The magnetization curve of the spin-1 Heisenberg two-leg ladder

Each cell n ∈ ℤ has spins aₙ and bₙ of length 1 (ħ = 1), and

H = H₀ − h Sᶻ_total, with H₀ = Σₙ [aₙ·aₙ₊₁ + bₙ·bₙ₊₁ + aₙ·bₙ].

Bound M, the ground state's Sᶻ per cell, for h ≥ 0.

Bounds on energies, M and h are rounded outwards (lower ones down, upper ones up). Widths come from the printed bounds.

Let e(h) be the ground-state energy per cell. At h = 4, the translates of

K = 0.75 a₁·a₂ + 0.25 a₂·a₃ + b₁·b₂ + 0.25 a₁·b₁ + 0.75 a₂·b₂ − 1.25 aᶻ₁ − 2.5 aᶻ₂ − 0.25 aᶻ₃ − 1.75 bᶻ₁ − 2.25 bᶻ₂

add up to H. The lowest sectors of K begin at −6.023 for total Sᶻ = 1 (45 states), −6.159 for 2 (30), −6.195 for 3 (15) and −5.918 for 4 (5). So e(4) ≥ −6.195.

Below, L ≤ e comes in the same way from clusters of up to six spins, with the best added operator that cancels between translates. These are separate certificates, which are not printed, and L(4) = −6.034 improves on the bound from K. A matrix-product state with ⟨H₀⟩ ≤ ε and magnetization m (both rounded safely) gives e ≤ U = ε − hm, rounded up. Reversing all spins shows that M ≥ 0 for h > 0. A ground state at h is a trial state at h′, so (h′ − h)M ≤ U(h) − L(h′), and the best h′ on each side gives the last column. A cluster certificate proves M = 2 for h > 6.001.

h | ε | m | U | L | proved M
0 | −3.753 | 0 | −3.753 | −3.917 | within ±0.24
0.5 | −3.7257 | 0.091 | −3.7712 | −3.929 | 0 to 0.37
1 | −3.6239 | 0.2258 | −3.8497 | −3.989 | 0 to 0.52
1.5 | −3.4395 | 0.373 | −3.999 | −4.137 | 0.07 to 0.69
2 | −3.1698 | 0.527 | −4.2238 | −4.364 | 0.23 to 0.82
2.5 | −2.8129 | 0.6856 | −4.5269 | −4.685 | 0.38 to 1.00
3 | −2.3669 | 0.8477 | −4.91 | −5.04 | 0.54 to 1.13
3.5 | −1.8294 | 1.0131 | −5.3752 | −5.525 | 0.69 to 1.31
4 | −1.1972 | 1.1816 | −5.9236 | −6.034 | 0.88 to 1.43
4.5 | −0.4659 | 1.3536 | −6.5571 | −6.682 | 1.04 to 1.59
5 | 0.3723 | 1.53 | −7.2777 | −7.351 | 1.24 to 1.73
5.5 | 1.3373 | 1.7138 | −8.0886 | −8.167 | 1.47 to 1.83
6 | 3.00001 | 2 | −8.99999 | −9.00001 | 1.66 to 2
6.5 | 3 | 2 | −10 | −10 | 2

The trial magnetization rises at every step of this grid until it saturates.

At h = 3, the rows 2 and 4 give (−4.364 + 4.91)/1 ≤ M ≤ (−4.91 + 6.034)/1. That interval depends on the cluster (a run of sites in the order a₁, b₁, a₂, …) as follows. The row a₁…a₃ beats the −6.195 of K on the same cluster, because K has only simple weights and no other added operator.

best of up to three clusters of each length, by the sum of both L | L(2) | L(4) | M(3) | width, as a part of saturation | time
a₁…b₂ | −4.851 | −6.303 | 0.05 to 1.40 | 68% | 0.2 s
a₁…a₃ | −4.535 | −6.149 | 0.37 to 1.24 | 44% | 0.5 s
first table (up to 6 spins) | −4.364 | −6.034 | 0.54 to 1.13 | 30% | 3 s

The rounded table can't prove an exactly flat plateau, but it limits how wide one can be. A state of magnetization M has ⟨H₀⟩ ≥ L + hM for every row of the first table. To be a ground state it must lie at or below every trial energy, which is possible only between the fields listed here for chosen values of M.

M | ⟨H₀⟩ ≥ | lowest h | highest h
0 | −3.917 | 0 | (−3.4395 + 3.917)/0.373 ≤ 1.29
1 | −2.025 | (−2.025 + 2.8129)/(1 − 0.6856) ≥ 2.50 | (−0.4659 + 2.025)/(1.3536 − 1) ≤ 4.41